The Ising ferromagnet in a field on the stacked square–octagon lattice, from its Lee–Yang zeros

The infinite stacked square–octagon lattice has sites A, B, C and D in each cell (r₁,r₂,r₃). The bonds are A–A(0,0,1), A–B, A–C, A–D(0,−1,0), B–B(0,0,1), B–C(−1,0,0), B–D, C–C(0,0,1), C–D, D–D(0,0,1) and their translates, where a bare letter means cell 0. Relative to all spins up, each bond of unlike spins has weight u = e^(−2βJ) = 3/4, and each down spin z = e^(−2βh) = 1/3. Bound p = lim (ln Z)/N per site.

Bounds, including that on the zeros' angle, are rounded outwards (lower ones down, upper ones up). Gaps come from the printed numbers.

By Lee and Yang all zeros lie at z = e^(iθ), so p is the mean of g(x) = ½ ln(4/9 + (1/3)x) over x = 2 − 2cos θ in [0, 4], and g's derivatives alternate in sign. The cluster expansion p = Σ bₖzᵏ gives cₖ = ⟨cos kθ⟩ = −k bₖ, and then ⟨x⟩ = 2 − 2c₁, ⟨x²⟩ = 6 − 8c₁ + 2c₂, and so on.

A cell has four sites of coordination 5, ten bonds, no triangles and seven four-rings. Expanding the density of down spins on Weitz's tree of self-avoiding walks gives:
b₁ = u⁵, so c₁ = −243/1024
b₂ = (5/2)u⁸ − 3u¹⁰, so c₂ ≈ −0.1627
b₃ = 10u¹¹ − 25u¹³ + (46/3)u¹⁵, so c₃ ≈ −0.09998
b₄ = (7/4)u¹² + 43u¹⁴ − (723/4)u¹⁶ + 233u¹⁸ − (389/4)u²⁰, so c₄ ≈ −0.06083
b₅ = 21u¹⁵ + 166u¹⁷ − 1204u¹⁹ + 2511u²¹ − 2189u²³ + (3476/5)u²⁵, so c₅ ≈ −0.02191
b₆ = (13/2)u¹⁶ + (323/2)u¹⁸ + (841/2)u²⁰ − (14669/2)u²² + (68719/3)u²⁴ − (63377/2)u²⁶ + (41783/2)u²⁸ − (10727/2)u³⁰, so c₆ ≈ 0.003723
The next cₖ are about 0.0229, 0.0307, 0.0308.

For k = 0, 1, …, the moments mₖ = ⟨xᵏ⟩ begin 1, 1267/512, 1985235/262144, then about 25.3669, 88.9458, 320.449. The means of (4 − x)xᵏ begin 781/512, 609581/262144, then about 4.92539, 12.5217, 35.3342. These means, and the rules and series below, use the unrounded cₖ.

A Gauss, Radau or Lobatto rule replaces the spectrum by a few weighted nodes with the same moments up to order K, fixing none, one or both ends of x's range as nodes. The others are the roots of a polynomial that is orthogonal under the weight which vanishes at those ends. The rule integrates a Hermite interpolant of g, whose remainder has one sign, so rules with a node at 0 give lower bounds and the others upper bounds.
K = 1: Lobatto gives (781/2048) g(0) + 0.6187 g(4) ≈ −0.155 + 0.178, so p ≥ 0.023.
   Gauss gives g(1267/512), so p ≤ 0.120.
K = 2: Radau gives 0.1914 g(0) + 0.8086 g(3.060) ≈ −0.078 + 0.154, so p ≥ 0.076.
   Radau gives 0.6162 g(1.524) + 0.3838 g(4) ≈ −0.0150 + 0.1104, so p ≤ 0.096.
K = 3: Lobatto gives 0.1069 g(0) + 0.58338 g(2.1181) + 0.30974 g(4) ≈ −0.04334 + 0.04089 + 0.08911, so p ≥ 0.0866.
   Gauss, from the roots of x² − 4.572x + 3.741, gives 0.4226 g(1.067) + 0.5774 g(3.505) ≈ −0.0471 + 0.1380, so p ≤ 0.0909.
K = 4: Radau, from the roots of x² − 5.16455x + 5.55424, gives 0.0624887 g(0) + 0.443316 g(1.5269) + 0.494195 g(3.6377) ≈ −0.02534 − 0.01058 + 0.12479, so p ≥ 0.0888.
   Radau, from the roots of x² − 3.63149x + 2.30705, gives 0.31014 g(0.82082) + 0.45352 g(2.8107) + 0.23634 g(4) ≈ −0.0514 + 0.0733 + 0.0680, so p ≤ 0.0899.

Gaps are relative to the last row's midpoint, p ≈ 0.0896.
K | p ≥ | p ≤ | gap/p
5 | 0.08939 | 0.08966 | 0.30%
6 | 0.089531 | 0.089596 | 0.073%
7 | 0.089564 | 0.089582 | 0.020%
8 | 0.0895733 | 0.0895778 | 0.0050%
9 | 0.0895756 | 0.0895769 | 0.0015%
These rules and 9 exact moments took 2 s. The cluster expansion begins with about 0.07910 + 0.009038 + 0.001234 + 0.0001877 ≈ 0.08956. Over a range of z, K = 8 gives:
z | p ≥ | p ≤
1/10 | 0.024578 | 0.024579
1/4 | 0.064993 | 0.064995
1/3 | 0.089573 | 0.089578
1/2 | 0.14408 | 0.14421
3/4 | 0.2401 | 0.2427
9/10 | 0.3023 | 0.3116

The magnetization is M = ⟨(8/9)/(4/9 + (1/3)x)⟩. That function's derivatives have the opposite signs, so the K = 9 rules swap sides and give 0.796595 ≤ M ≤ 0.796618. The lowest node of the upper rule for p, x = 0.428, proves that zeros come within 0.667 radians of z = 1.